Temple's bound with a proved gap for a 15-site piece of the square lattice in the Hubbard model

The sites, with one orbital each, lie on a square grid:

     1   2   3   4
 5   6       7   8
 9  10  11  12
    13  14
        15

The 18 nearest-neighbour bonds are 1–2–3–4, 5–6, 7–8, 9–10–11–12, 13–14–15, 1–6, 3–7, 4–8, 5–9, 6–10, 7–12, 10–13 and 11–14. The Hamiltonian is H = −t Σ hᵢⱼ + U Σ nᵢ↑nᵢ↓, where hᵢⱼ = Σσ (c†ᵢσ cⱼσ + h.c.) hops along a bond. Here t = 1 and U = 4, so energies are in units of t.

With four electrons and total spin 0, this finite lattice model has 4,200 multiplets, with energies E₀ ≤ E₁ ≤ …. We bound E₀ from both sides, using only products of the Hamiltonian with vectors.

Bounds are rounded outwards: lower ones (including Temple's ρ) down, and upper ones (the mean energies) up. Differences and percentages come from the printed numbers.

Temple's inequality says that a state with mean energy m and variance σ² gives E₀ ≥ m − σ²/(ρ − m), provided that m < ρ ≤ E₁. It follows from ⟨(H − E₀)(H − ρ)⟩ ≥ 0. A Ritz value for E₁ is an upper bound, so it can't serve as ρ. But the repulsion is positive, so no level Eⱼ falls as U grows, and at U = 0 all are known. The one-electron levels are ±2.6387, ±2.2463, ±1.8275, ±1.2105, ±0.9110, ±0.4896, ±0.3420 and 0. Listing their occupations from the lowest up, the free singlets begin:

level | occupations | energy
E₀ | 22 | −9.7700
E₁ | 211 | −9.3512
E₂ | 121 | −8.9588
E₃ | 202 | −8.9324
E₄ | 2101 | −8.7342
E₅ | 112 | −8.5400

The free E₁ gives ρ = −9.352, but at U = 4 the best trial state has m = −8.961688, which is above it. So start from E₄ ≥ −8.735 and raise U in steps, with the start and the steps planned from the numerical low spectrum up to the final U. Eⱼ ≥ x means that at most j levels lie below x, so finding i of them in a window under x leaves at most j − i below the window, there and at all larger U. Residuals verify each value to 10⁻⁴ (0.04 s in all, without the planning).

U | known | eigenvalues found below that | conclusion
0.55 | E₄ ≥ −8.735 | −8.7385, −8.771902 | E₂ ≥ −8.773
3.3 | E₂ ≥ −8.773 | −8.7791 | E₁ ≥ −8.780

So ρ = −8.780 is valid at U = 4, whereas such a chain from E₂ or E₃ is estimated to end near −8.97 or −8.95. The trial states are Lanczos vectors grown from the free ground singlet, which has Σ⟨nᵢ↑nᵢ↓⟩ = 0.00119 + 0.00572 + 0.07162 + 0.02656 + 0.00473 + 0.01742 + 0.06559 + 0.02543 + 0.00941 + 0.08214 + 0.02235 + 0.00623 + 0.01236 + 0.01082 + 0.00024 = 0.36181, and so m ≈ −9.7700 + 4×0.36181. The tridiagonal matrix begins with −8.32, 0.12, 2.20, 4.65, 0.88 on its diagonal and 2.17, 3.34, 6.79, 4.90 beside it. Lehmann's bound is Temple's for the vector of the same Krylov space that makes it highest. Widths are shares of the 0.640 that m gains in all.

Lanczos steps | m ≥ E₀ | σ² | ρ − m | Temple | width | Lehmann | width
0 | −8.322 | 4.69 | −0.458 | no bound | – | no bound | –
1 | −8.8455 | 0.615 | 0.0655 | −18.3 | 1477% | −17.7 | 1384%
2 | −8.907 | 0.2815 | 0.127 | −11.13 | 347% | −10.46 | 243%
3 | −8.938 | 0.0817 | 0.158 | −9.46 | 82% | −9.31 | 58%
4 | −8.949 | 0.0505 | 0.169 | −9.25 | 47% | −9.11 | 25%
6 | −8.9585 | 0.00890 | 0.1785 | −9.009 | 7.9% | −8.985 | 4.1%
8 | −8.9603 | 0.00183 | 0.1803 | −8.971 | 1.7% | −8.9658 | 0.86%
10 | −8.96091 | 0.000940 | 0.18091 | −8.9662 | 0.83% | −8.9628 | 0.30%
12 | −8.9612403 | 0.0007902 | 0.1812403 | −8.9657 | 0.70% | −8.96213 | 0.14%
15 | −8.96157 | 0.000362 | 0.18157 | −8.9636 | 0.32% | −8.96187 | 0.047%
20 | −8.961688 | 0.000016 | 0.181688 | −8.961777 | 0.014% | −8.961721 | 0.0052%

Taking E₀ ≈ −8.961688, after four steps the upper bound is off by 0.013 and Temple's by 0.29. The inequality allows the admixed states to sit at ρ, 0.182 above E₀, while their typical excitation energy σ²/(m − E₀) is 0.0505/0.013 ≈ 3.9. The numerical E₁ ≈ −8.712 in place of ρ would narrow Temple's last bracket by a factor of 1.37. Temple's last bound is −8.961777, and Lehmann's best gives −8.961721 ≤ E₀ ≤ −8.961688. This singlet is nondegenerate, with the next at least 0.181688 higher.